Moment hierarchy for the spin-1 Heisenberg model on a 2/7-depleted simple cubic lattice, J = (−1, 1, 0.8, −0.6)

Spins 1 sit on an infinite simple cubic lattice with 2/7 of its sites removed. Its 3D cell has five sites (A1, A2, B, C1, C2), and C2(1,0,0) is C2 shifted by (1,0,0) cells. Each cell's nine bonds form four symmetry classes:
class 1, J₁ = −1: C1–C2, C1–C2(1,0,0) (making chains)
class 2, J₂ = 1: A1–B, A1–B(−1,0,0), A2–B, A2–B(−1,0,0) (making one-dimensional strands)
class 3, J₃ = 0.8: A1–C1, A2–C2(0,0,−1) (making dimers)
class 4, J₄ = −0.6: A1–A2(0,1,0) (making dimers)
H = Σ J Sᵢ·Sⱼ counts each bond once, with ħ = 1. Bound the ground-state energy per site, e.

Bounds and proved ranges are rounded outwards (lower ends down, upper ends up), and a tiny safety margin can shift even round values. Gaps and percentages come from the printed numbers.

Let c₁, c₂, c₃, c₄ be the means of ⟨S·S⟩ over each class. Then e = −0.4 c₁ + 0.8 c₂ + 0.32 c₃ − 0.12 c₄. Adding angular momenta shows −c₁ ≥ −1 on a bond, −c₄ ≥ −1 on a bond, 2c₂ + c₃ ≥ −4 on a three-arm star (A1, B, C1, B(−1,0,0)) and 4c₂ ≥ −5 on a four-arm star (B, A1, A2, A1(1,0,0), A2(1,0,0)). Multiplying by 0.4, 0.12, 0.32 and 0.04 and summing gives e ≥ −2.0000.

Any state bounds e from above. These repeat a unit along the given cell vectors, perhaps with commuting or disjoint gates on top, so that interval arithmetic can evaluate them on the infinite lattice.
optimized unit | repeated by | e ≤
five unentangled spins | (1,0,0) (0,1,0) (0,0,1) | −1.64 + 10⁻⁶
five spins with 9 commuting gates exp(−iθSᶻSᶻ), one a bond, in local axes | (1,0,0) (0,1,0) (0,0,1) | −1.8011
two 10-site clusters | (2,−1,1) (1,1,0) (1,0,−1) | −1.7862
one 10-site cluster joined by two 3-site gates | (2,0,0) (1,0,1) (0,1,0) | −1.8212

The matrix ⟨P†Q⟩ over any list of operators is positive semidefinite in every state. A ground state averaged over symmetries keeps its energy, so entries can be equated under translations and 4 point operations, and many vanish or coincide by spin symmetries and time reversal. Optimizing over the remaining entries, or moments, is a semidefinite program, whose dual certificate is verified in interval arithmetic. Lists are centred on A1, B and C1, with 1 included, and reach is the sum of an operator's sites' distances from the centre, in bonds. For example, with A1, B, C1 as sites 0 to 2, the matrix's real part, summed over components, includes
P \ Q | S₀ | S₁ | S₂ | iS₀×S₁ | iS₀×S₂
S₀ | 2 | c₂ | c₃ | −c₂ | −c₃
S₁ | c₂ | 2 | ⟨S₁·S₂⟩ | c₂ | 0
S₂ | c₃ | ⟨S₁·S₂⟩ | 2 | 0 | c₃
iS₀×S₁ | −c₂ | c₂ | 0 | 4 − c₂ − ⟨(S₀·S₁)²⟩ | 2⟨S₁·S₂⟩ − Re⟨(S₀·S₁)(S₀·S₂)⟩
iS₀×S₂ | −c₃ | 0 | c₃ | 2⟨S₁·S₂⟩ − Re⟨(S₀·S₁)(S₀·S₂)⟩ | 4 − c₃ − ⟨(S₀·S₂)²⟩

rung | operators added (how many at each centre) | moments | e ≥ | relative gap to −1.8212 | uncertified c₁, c₂, c₃, c₄ | seconds
1 | Sᵢ to reach 1 (5+5+4) | 13 | −3.2801 | 80% | 2.00, −2.00, −2.00, 2.00 | <0.1
2 | Sᵢ to reach 3 (34+35+26) | 159 | −3.2801 | 80% | 2.00, −2.00, −2.00, 2.00 | <0.1
3 | Sᵢ·Sⱼ on bonds to reach 3 (15+16+10) | 233 | −3.2801 | 80% | 2.00, −2.00, −2.00, 2.00 | 0.1
4 | Sᵢ×Sⱼ on bonds to reach 3 (15+16+10) | 354 | −1.9027 | 4.5% | 0.97, −1.22, −1.35, 0.90 | 0.2
5 | rank-2 SᵢSⱼ on bonds to reach 3 (15+16+10) | 354 | −1.9027 | 4.5% | 0.97, −1.22, −1.35, 0.90 | 0.2
6 | products of spins two steps apart to reach 2 (48+48+30) | 840 | −1.8680 | 2.6% | 0.96, −1.20, −1.30, 0.87 | 0.6
7 | three-spin products to reach 2 (24+24+12) | 1013 | −1.8645 | 2.4% | 0.96, −1.20, −1.29, 0.87 | 0.8
8 | Sᵢ to reach 5 (122+117+102); Sᵢ·Sⱼ on bonds to reach 5 (41+40+29); Sᵢ×Sⱼ on bonds to reach 5 (41+40+29); rank-2 SᵢSⱼ on bonds to reach 5 (41+40+29) | 4170 | −1.8518 | 1.7% | 0.96, −1.19, −1.28, 0.85 | 26
Rank 2 is the symmetric traceless part of the tensor product, and pairs two steps apart get all three products. Three-spin products live on connected triples, as Sᵢ(Sⱼ·Sₖ) and Sᵢ·(Sⱼ×Sₖ). The levels of a bond require −c₁ ≥ −1, but rungs 1, 2 and 3 have −2.00, −2.00 and −2.00. Rung 4 has −0.97.

Starting from rung 7's −1.8645, each group of operators is either dropped or extended by one shell, and the extensions' gains were used to choose rung 8:
operators | e ≥ if dropped | next reach (how many) | moments | e ≥ if extended
Sᵢ | −1.9301 | 4 (68+65+54) | 1771 | −1.8573
Sᵢ·Sⱼ on bonds | −1.8744 | 5 (41+40+29) | 1400 | −1.8638
Sᵢ×Sⱼ on bonds | −1.9157 | 5 (41+40+29) | 1785 | −1.8577
rank-2 SᵢSⱼ on bonds | −1.8645 | 5 (41+40+29) | 2172 | −1.8645
products of spins two steps apart | −1.8854 | not run | – | –
three-spin products | −1.8680 | 3 (68+72+40) | 1892 | −1.8608
Dropping Sᵢ costs most, 0.0656 or 152% of that rung's gap. Of the extensions that were run, that of Sᵢ gains most, 0.0072 or 17% of that rung's gap.

Rung 8 raises the −2.0000 worked out above to −1.8518, with a separate certificate that isn't printed. So −1.8518 ≤ e ≤ −1.8212, which is 0.1812 to 0.2118 below the unentangled state's −1.64. Quantum Monte Carlo on 960 sites at temperature 1/20 gives an uncertified −1.8313 ± 0.0004, 67% of the way from the lower bound to the upper. Minimizing and maximizing a mean under rung 7 and e ≤ −1.8212 bounds it too.
symmetry-averaged mean | rung 8, uncertified | best trial state | proved range
c₁ | 0.959 | 0.951 | ≥ 0.822
c₂ | −1.194 | −1.185 | −1.235 to −1.099
c₃ | −1.282 | −1.228 | not run
c₄ | 0.853 | 0.835 | 0.451 to 0.990
S·S on A1–A2 (2 steps) | 0.949 | not run | ≥ 0.642
S·S on A1–C2 (2 steps) | −0.953 | not run | −1.158 to −0.603
S·S on A1–A1(0,1,0) (3 steps) | 0.840 | not run | ≥ 0.122
S·S on A1–C1(1,0,0) (3 steps) | −0.932 | not run | not run
S·S on A1–C1(0,1,0) (4 steps) | −0.915 | not run | not run

At other values of the spin S, rung 7 and a state with commuting gates, its repeating unit and angles chosen afresh for each row, give these bounds, beside the rung's uncertified means, all divided by S²:
S | e/S² ≥ | e/S² ≤ | relative gap | c₁ | c₂ | c₃ | c₄ | S·S on A1–A2
1/2 | −2.1268 | −1.9882 | 7.0% | 0.91 | −1.41 | −1.70 | 0.74 | 0.89
3/2 | −1.7844 | −1.7447 | 2.3% | 0.98 | −1.13 | −1.18 | 0.91 | 0.97
2 | −1.7462 | −1.7175 | 1.7% | 0.98 | −1.10 | −1.13 | 0.94 | 0.98
5/2 | −1.7239 | −1.7016 | 1.3% | 0.99 | −1.08 | −1.10 | 0.95 | 0.98
3 | −1.7094 | −1.6910 | 1.1% | 0.99 | −1.06 | −1.08 | 0.96 | 0.99